Is AuCN linear or bent?

Let ρ be the departure of the Au–C–N angle of AuCN from 180°, in radians, and model the bend as motion in a whole plane with radius ρ. In cm⁻¹,

H = −3.52∇² + V, V = 5538ρ² − 908ρ⁴ + 404ρ⁶.

V (with its sixth-order term set by hand, so that it rises far out) was fitted to CCSD(T)/def2-TZVPP energies along a relaxed scan to ρ = 0.8 (rms error 3 cm⁻¹), and K = 3.52 comes from the mass-weighted length of that path's inner part; the rounded numbers define H. Its levels E(n, ℓ) have n radial nodes and angular momentum ℓ. Bound γ = 1 − 4[E(0,1) − E(0,0)]/[E(1,0) − E(0,0)], which is −1 for a harmonic linear molecule and +1 for a rigidly bent one. All claims are about this model, not about experiment.

Bounds, including derived ones, are rounded outwards (lower ones down, upper ones up). Slacks come from the printed numbers.

V is lowest at 180°, with harmonic quantum 2√(3.52·5538) = 279.2. Put t = ρ². The uncertainty relation in sector ℓ is ⟨−∇²⟩⟨t⟩ ≥ (ℓ + 1)², so a line under V(t) gives a bound. V exceeds its tangent at t = b by (−908 + 808b + 404t)(t − b)², which is nonnegative only for b ≥ 1.12. For ℓ = 0, b = 1.124 gives −0.24 + 2√(3.52·5028.0277), so E(0,0) ≥ 265. For ℓ = 1, b = 1.124 gives −0.24 + 4√(3.52·5028.0277), so E(0,1) ≥ 531. For ℓ = 2, b = 1.124 gives −0.24 + 6√(3.52·5028.0277), so E(0,2) ≥ 797.

From above, the radial function ρ^p exp(−kt) has ⟨tʲ⟩ = (p + 1)…(p + j)/(2k)ʲ and kinetic energy 2Kk(1 + ℓ²/p), or 2Kk at ℓ = 0. For ℓ = 0, p = 0 and k = 19.7 give kinetic energy 138.68800 and ⟨V⟩ = 140.55838 − 1.16983 + 0.03963, so E(0,0) ≤ 278.1162. For ℓ = 1, p = 1 and k = 19.6 give kinetic energy 275.96800 and ⟨V⟩ = 282.55102 − 3.54540 + 0.16097, so E(0,1) ≤ 555.1346. For ℓ = 2, p = 2 and k = 19.5 give kinetic energy 411.84000 and ⟨V⟩ = 426.00000 − 7.16371 + 0.40864, so E(0,2) ≤ 831.0850.

Barta's bound, the least local energy Hψ/ψ of a nodeless radial function, can follow the shape of V. The function exp(−16.3686t)(1 + 0.47t)^(−7.2) has local energy

(278.117 + 261.116t + 69.3941t² − 59.5143t³ + 179.183t⁴ + 89.2436t⁵)/(1 + 0.47t)²,

which dips to 278.11295 at t = 0.027. The table gives its minimum, checked by Sturm's theorem, and each bound's slack, which is its distance to the opposite bound in the last row of the final table, relative to the zero-point energy 278.1.

ℓ | Barta's function | bound | slack | slack of the tangent | slack from above
0 | exp(−16.3686t)(1 + 0.47t)^(−7.2) | 278.1129 | 0.00074% | 4.7% | 0.00045%
1 | ρ exp(−16.961t)(1 + 0.586t)^(−4.7) | 555.115 | 0.0060% | 8.7% | 0.0010%
2 | ρ² exp(−16.7777t)(1 + 0.547t)^(−5.3) | 831.065 | 0.0050% | 12% | 0.0022%

E(1,0) has a node, so Barta's bound does not reach it. Write V = −88.704 + 5104.08ρ² + (61.6 + 404ρ²)(ρ² − 1.2)², and replace the square of R = ρ² − 1.2 by RPR ≤ R², where P projects on N states of the oscillator in front (and likewise for ρR, with ρ times those states), as Bazley and Fox do. That lowers every level and leaves a finite matrix. With Ritz values from above, in N + 2 states:

N | E(0,0) | E(0,1) | E(0,2) | E(1,0) | γ | time
1 | [277.91, 278.12] | [554.72, 555.14] | [830.47, 831.08] | [728, 831] | [−1.47, −1.00] | 9 ms
2 | [278.11447, 278.11495] | [555.1304, 555.1318] | [831.0766, 831.0789] | [829.31, 830.02] | [−1.0104, −1.0077] | 10 ms
3 | [278.11493, 278.11495] | [555.13171, 555.13173] | [831.07882, 831.07886] | [830.0124, 830.0154] | [−1.00775, −1.00772] | 10 ms
4 | [278.11494, 278.11495] | [555.13172, 555.13173] | [831.07885, 831.07886] | [830.01535, 830.01540] | [−1.00774, −1.00772] | 10 ms

So in this model AuCN is close to the linear limit. E(1,0) − E(0,2), which is zero for an oscillator, lies in [−1.0636, −1.0634].

Gaps and ratios use the printed bounds unless stated. Intermediate decimals and uncertified values are each rounded from full precision. The verdict uses the row N = 4.